Bound states of a tree with seven attractive vertices and four leads

The wires are BD, BE, DG, EF, FH, FI of length 1; AB, AC, IJ of length 2. Half-infinite leads start at A, B, H and J. A continuous ψ has the energy ∫ψ′² + Σαψ(vertex)², with α = −3 at A, C, D, F, G and H; α = −2 at E; α = 2 at B, I and J. Count the levels λ = −κ² below the continuum, and bound them.

Bounds on λ and κ are rounded outwards (lower ones down, upper ones up), and for the supersolution κ coth κℓ is rounded down and κ/sinh κℓ up. Percentages and factors come from the printed bounds, and are rounded up.

For given vertex values, named after the vertices, the least energy is approached with ψ linear on the wires and nearly constant on the leads:

−2A² + 9B²/2 − 5C²/2 − D² − 2G² − 2H² + 7I²/2 + 5J²/2 − AB − AC − 2BD − 2BE − 2DG − 2EF − 2FH − 2FI − IJ
= −(5/2)(C + A/5)² − (19/10)(A + 5B/19)² − 2(G + D/2)² − (1/2)(D + 2B)² + (126/19)(B − 19E/126)² − (19/126)(E + 126F/19)² − 2(H + F/2)² + (271/38)(F − 38I/271)² + (1821/542)(I − 271J/1821)² + (4417/1821)J².

With six negative squares, there are exactly six negative levels.

Cutting every wire at its midpoint lowers all levels, and forcing ψ = 0 at a vertex's neighbours raises the lowest. Either way, each attractive vertex is left at the centre of a star, whose κ solves one equation.

vertex | cut star | pinned star
A | κ[1 + 2 tanh(κ)] = 3, κ ≤ 1.141 | κ[1 + 2 coth(2κ)] = 3, κ ≥ 0.972
C | κ[tanh(κ)] = 3, κ ≤ 3.015 | κ[coth(2κ)] = 3, κ ≥ 2.99
D | κ[2 tanh(κ/2)] = 3, κ ≤ 1.981 | κ[2 coth(κ)] = 3, κ ≥ 1.28
E | κ[2 tanh(κ/2)] = 2, κ ≤ 1.544 | unbound: Σ1/ℓ = 2 ≥ 2
F | κ[3 tanh(κ/2)] = 3, κ ≤ 1.544 | unbound: Σ1/ℓ = 3 ≥ 3
G | κ[tanh(κ/2)] = 3, κ ≤ 3.244 | κ[coth(κ)] = 3, κ ≥ 2.98
H | κ[1 + tanh(κ/2)] = 3, κ ≤ 1.759 | κ[1 + coth(κ)] = 3, κ ≥ 1.41

So −10.6 ≤ λ₁ ≤ −8.94.

For given vertex values, the least energy plus κ²∫ψ² is a quadratic form. Its matrix Q has the diagonal α + κ×(leads) + Σκ coth κℓ and the off-diagonals −κ/sinh κℓ. At κ = 3.02, (κ coth κℓ, κ/sinh κℓ) is (3.034, 0.296) for ℓ = 1; (3.020, 0.015) for ℓ = 2. Rounded down and applied to (1, 1, 1, 5, 1, 1, 50, 1, 1, 1), Q gives

A: 6.060×1 − 0.015×(1 + 1) = 6.03
B: 14.108×1 − 0.015×1 − 0.296×(5 + 1) = 12.317
C: 0.020×1 − 0.015×1 = 0.005
D: 3.068×5 − 0.296×(1 + 50) = 0.244
E: 4.068×1 − 0.296×(1 + 1) = 3.476
F: 6.102×1 − 0.296×(1 + 1 + 1) = 5.214
G: 0.034×50 − 0.296×5 = 0.22
H: 3.054×1 − 0.296×1 = 2.758
I: 8.054×1 − 0.296×1 − 0.015×1 = 7.743
J: 8.040×1 − 0.015×1 = 8.025

Such a positive vector with no negative row (a supersolution) makes Q positive semidefinite, so λ₁ ≥ −9.1204. In general Q has one negative pivot for each level below −κ². Take the pivots from A to J.

At κ = 3.015 they are 6.05, 14.1, 0.015, 3.05, 4.05, 6.07, 0.00075, 3.03, 8.03, 8.03, and at 3.014 the negative one is G's −0.00028, so −9.0903 ≤ λ₁ ≤ −9.0841.
At κ = 3.001 they are 6.00, 14.0, 0.0010, 3.03, 4.03, 6.03, −0.014, 3.00, 8.00, 8.00, and at 2.999 the negative ones are C's −0.0010 and G's −0.016, so −9.007 ≤ λ₂ ≤ −8.994.
At κ = 1.567 they are 1.71, 8.55, −1.44, 0.365, 1.36, 1.78, −2.58, 0.015, 0.397, 5.09, and at 1.566 the negative ones are C's −1.4, G's −2.6 and I's −0.57, so −2.4555 ≤ λ₃ ≤ −2.4523.
At κ = 1.077 they are 0.290, 6.68, −2.12, −0.383, 0.644, 0.0098, −8.32, 0.113, 1.10, 4.13, and at 1.076 the negative ones are C's −2.1, D's −0.38, G's −17 and I's −1.6, so −1.1600 ≤ λ₄ ≤ −1.1577.
At κ = 0.958 they are −0.041, 8.56, −0.456, −0.419, 0.581, −0.412, 0.064, 1.04, 2.99, 3.93, and at 0.957 the negative ones are A's −0.044, C's −0.53, D's −0.44, F's −0.46 and G's −0.022, so −0.9178 ≤ λ₅ ≤ −0.9158.
At κ = 0.912 they are −0.166, 6.95, −1.53, −0.581, 0.439, −0.951, −0.374, 0.209, 0.147, 3.25, and at 0.911 the negative ones are A's −0.17, C's −1.5, D's −0.58, F's −0.96, G's −0.38 and I's −0.059, so −0.8318 ≤ λ₆ ≤ −0.8299.

Against those upper bounds, κ² of the deepest cut stars overstates the binding energies by at most 16%, 1.1%, 61%, a factor of 2.7, a factor of 2.7 and a factor of 2.9, and the supersolution, with κ set just above the numerical ground state's, overstates the first by at most 0.40%.